Planar squeezing of a spin 4: bounds from sums of squares

How closely can a spin have both S_x = 3 and S_y = 0? The mean of (S_x − 3)² + S_y² is that of H + 9. On the 9 states of S = 4, with [S_x, S_y] = iS_z,
H = S_x² + S_y² − 6 S_x.
Bound the lowest eigenvalue E.

Bounds are rounded outwards (lower ones down, upper ones up). Gaps and percentages come from the printed numbers, unless stated otherwise.

A coherent state along the unit vector n has ⟨S_x²⟩ = 14 n_x² + 2, so ⟨H⟩ = 14 n_x² + 14 n_y² − 24 n_x + 4. At n = (√0.7296, 0, 0.52), E ≤ −6.285. At the unrounded minimum the curvatures of ⟨H⟩/S are 1.857 and 7.000, so harmonic fluctuations would lower its −6.2857 by (√7.000 − √1.857)²/4, to −6.6972 (uncertified). With m the projection on the unrounded best n, the states m = 3 and 2 lie 4.43 and 9.06 above m = 4, and |⟨4|H|2⟩| ≈ 1.94. Mixing m ≥ 2 gives E ≤ −6.7091 and m ≥ 0 gives E ≤ −6.9588.

Berezin–Lieb. H is an integral over coherent-state projectors, which resolve the identity, of a function found by S_x → 5 n_x and S_x² → 5·5.5 n_x² − 2.5. So E is at least that function's minimum on the sphere. The function is 27.5 n_x² + 27.5 n_y² − 30 n_x − 5. Completing squares, E ≥ −5 − 15²/27.5 ≥ −13.182.

Real squares. No multiple of the Casimir S_x² + S_y² + S_z² = 20 is needed. Completing each square, E ≥ 0 − 3² ≥ −9.000. Equality would need the sharp values S_x = 3 and S_y = 0, against ΔS_y ΔS_z ≥ |⟨S_x⟩|/2 = 1.5.

Complex squares are positive too, and bring in the commutators:
A = 1.01 S_x − 2.95, A†A = 1.0201 S_x² − 5.959 S_x + 8.7025,
B = 0.01 S_z − 0.1 iS_y, B†B = 0.01 S_y² + 0.0001 S_z² − 0.001 S_x.
With 0.01 times the Casimir,
H + 0.2 = 1.01 S_x² + 1.01 S_y² + 0.01 S_z² − 6 S_x = A†A/1.01 + B†B/0.01 + r S_y² − 2.95²/1.01,
where r = 1.01 − 0.1²/0.01 ≈ 0.010 > 0. So E ≥ −0.2 − 2.95²/1.01 ≥ −8.817.

Diagonalization gives E ≤ −7.199830, which is about 0.914 below the best coherent state's −6.2857. Gaps are shares of that 0.914. The ground state's unrounded moments give ⟨A†A/1.01⟩ ≈ 1.2, ⟨B†B/0.01⟩ ≈ 0.38 and ⟨r S_y²⟩ ≈ 0.0068. The harmonic estimate is too high by 55%. The best sums of squares of polynomials of degree d in the spin give these bounds, beside the (uncertified) moments of their dual solutions. Each row has its own certificate, which isn't printed, so d = 1 can beat the rounded squares above.
d | operators | E ≥ | gap | ⟨S_x²⟩ | ⟨S_y²⟩ | ⟨S_z²⟩ | ⟨S_x⟩ | time
1 | 4 | −8.805792 | 176% | 8.35 | 0.18 | 11.47 | 2.89 | 20 ms
2 | 9 | −7.201430 | 0.18% | 13.74 | 0.68 | 5.58 | 3.60 | 50 ms
3 | 16 | −7.199832 | 0.00022% | 13.76 | 0.68 | 5.56 | 3.61 | 0.1 s
exact | – | −7.199831 | – | 13.76 | 0.68 | 5.56 | 3.61 | –

For other spins, with the linear terms multiplied by S/4, the energy, that scale and each method's gap are below. The row S = 4 uses the figures above, and the others unrounded ones.
S | E ≤ | scale | Berezin–Lieb | real squares | d = 1 | d = 2
2 | −1.354 | 0.354 | 1009% | 253% | 215% | ≤0.01%
4 | −7.199 | 0.914 | 655% | 197% | 176% | 0.18%
8 | −31.910 | 1.51 | 741% | 271% | 254% | 2.6%
16 | −134.260 | 1.62 | 1400% | 603% | 585% | 23%